Two-sided bounds for a Dirac particle in a Woods–Saxon well

In the continuum in three dimensions (ħ = c = 1, unit mass), the radial Dirac equations are G′ + κG/r = (1 + E − V)F and F′ − κF/r = (1 − E + V)G, with V = −2/(1 + e^(r − 10)). Bound the lowest level above −1 for κ = −2 (2p3/2) and κ = 1 (2p1/2). Errors are relative to the binding energy 1 − E.

Bounds are rounded outwards (lower ones down, upper ones up). Errors come from the printed numbers.

Eliminating F shows that Q = ∫[(G′ + κG/r)²/(1 + E − V) + (1 − E + V)G²] dr vanishes on an eigenfunction. Its denominator is positive for E > −1, as V ≤ 0. Completing the square with any guess y(r) for −F/G gives Q ≥ ∫(1 + y²)(L − E)G² dr, where L = V + (1 − y² + y′ − 2κy/r)/(1 + y²). So E ≥ inf L. Since Q falls as E rises, any G with Q < 0 at a trial energy under 1 puts a level below it (Talman's minimax). Averages are taken in G². From a simple start, and with coefficients from convex optimization, each step adds the term that does best and can be rounded and proved in interval arithmetic, with near ties going to the shorter formula. A few of the others, picked by rank, are compared with it, using unrounded and uncertified optima. The tables give L at a few radii, the lower bound's error, and the time to round and prove it. Errors are measured from the middle of a validated node count's interval.

Take κ = −2 (2p3/2).
1. With y = 0.2, L = V + (0.96 + 0.8/r)/1.04 ≥ −0.916, tightest at r ≈ 5.6.
2. Adding r e^(−0.5r) removes 50% of the error. That gain would be 94% as large with r/√(400 + r²) and 26% with 1/(2 + r). With y = 0.3 − 0.32r e^(−0.5r), y′ + 4y/r = 1.2/r + 0.16(r − 10)e^(−0.5r) and L ≥ −0.883, tightest at r ≈ 6.0.
3. Adding r e^(−0.2r) removes 36% of the error. That gain would be 80% as large with r/(25 + r²) and 15% with r/(0.04 + r²). With y = 0.8 − 0.4r e^(−0.5r) − 0.244r e^(−0.2r), y′ + 4y/r = 3.2/r + (0.2r − 2)e^(−0.5r) + 0.0488(r − 25)e^(−0.2r) and L ≥ −0.871, tightest at r ≈ 3.1 and 6.3.
A node count gives −0.84934 < E < −0.84933.
step | L(2) | L(3.5) | L(5) | L(6.5) | L(8) | error | time
1 | −0.692 | −0.854 | −0.910 | −0.900 | −0.742 | 3.6% | 20 ms
2 | −0.879 | −0.859 | −0.872 | −0.878 | −0.747 | 1.8% | 60 ms
3 | −0.810 | −0.867 | −0.862 | −0.870 | −0.776 | 1.2% | 0.2 s
G = r² e^(−0.58r) has ⟨V⟩ ≈ −1.95079 and ⟨0.58²/(0.209 − V)⟩ ≈ 0.15910, whose sum is below −1.791, so E ≤ −0.791 (3.2%). G = r² e^(−0.0507r²) has ⟨V⟩ ≈ −1.966858 and ⟨(0.1014r)²/(0.1561 − V)⟩ ≈ 0.122852, whose sum is below −1.8439, so E ≤ −0.8439 (0.29%). The Schrödinger equation gives about −0.84679, rest mass included, which only the node count excludes.

Take κ = 1 (2p1/2).
1. With y = −1.4/r + 0.16, y′ − 2y/r = 4.2/r² − 0.32/r and L ≥ −0.916, tightest at r ≈ 5.5.
2. Adding r/√(400 + r²) removes 71% of the error. That gain would be 99% as large with e^(−0.05r). With y = −0.7/r − 0.37 + 1.68r/√(400 + r²), y′ − 2y/r = 2.1/r² + 0.74/r − 3.36(200 + r²)/(400 + r²)^(3/2) and L ≥ −0.871, tightest at r ≈ 2.9 and 6.2.
3. Adding r e^(−0.5r) removes 62% of the error. That gain would be 86% as large with r/√(100 + r²). With y = −0.8/r − 1.1 + 3.625r/√(400 + r²) + 0.688r e^(−0.5r), y′ − 2y/r = 2.4/r² + 2.2/r − 7.25(200 + r²)/(400 + r²)^(3/2) − 0.344(2 + r)e^(−0.5r) and L ≥ −0.8596, tightest at r ≈ 1.3, 3.8 and 6.8.
A node count gives −0.85260 < E < −0.85259.
step | L(2) | L(3.3) | L(4.9) | L(6.5) | L(8) | error | time
1 | −0.762 | −0.858 | −0.911 | −0.897 | −0.736 | 3.4% | 0.2 s
2 | −0.847 | −0.868 | −0.863 | −0.869 | −0.780 | 0.99% | 0.2 s
3 | −0.8494 | −0.8582 | −0.8555 | −0.8588 | −0.8220 | 0.38% | 0.3 s
G = r² e^(−0.57r) has ⟨V⟩ ≈ −1.94616 and ⟨(3/r − 0.57)²/(0.204 − V)⟩ ≈ 0.14925, whose sum is below −1.796, so E ≤ −0.796 (3.1%). G = r² e^(−0.0496r²) has ⟨V⟩ ≈ −1.964553 and ⟨(3/r − 0.0992r)²/(0.1526 − V)⟩ ≈ 0.117119, whose sum is below −1.8474, so E ≤ −0.8474 (0.28%).

Without the node counts, the best bounds above put E(1) − E(−2) between −0.016 and 0.024, which leaves the sign of this spin–orbit splitting open.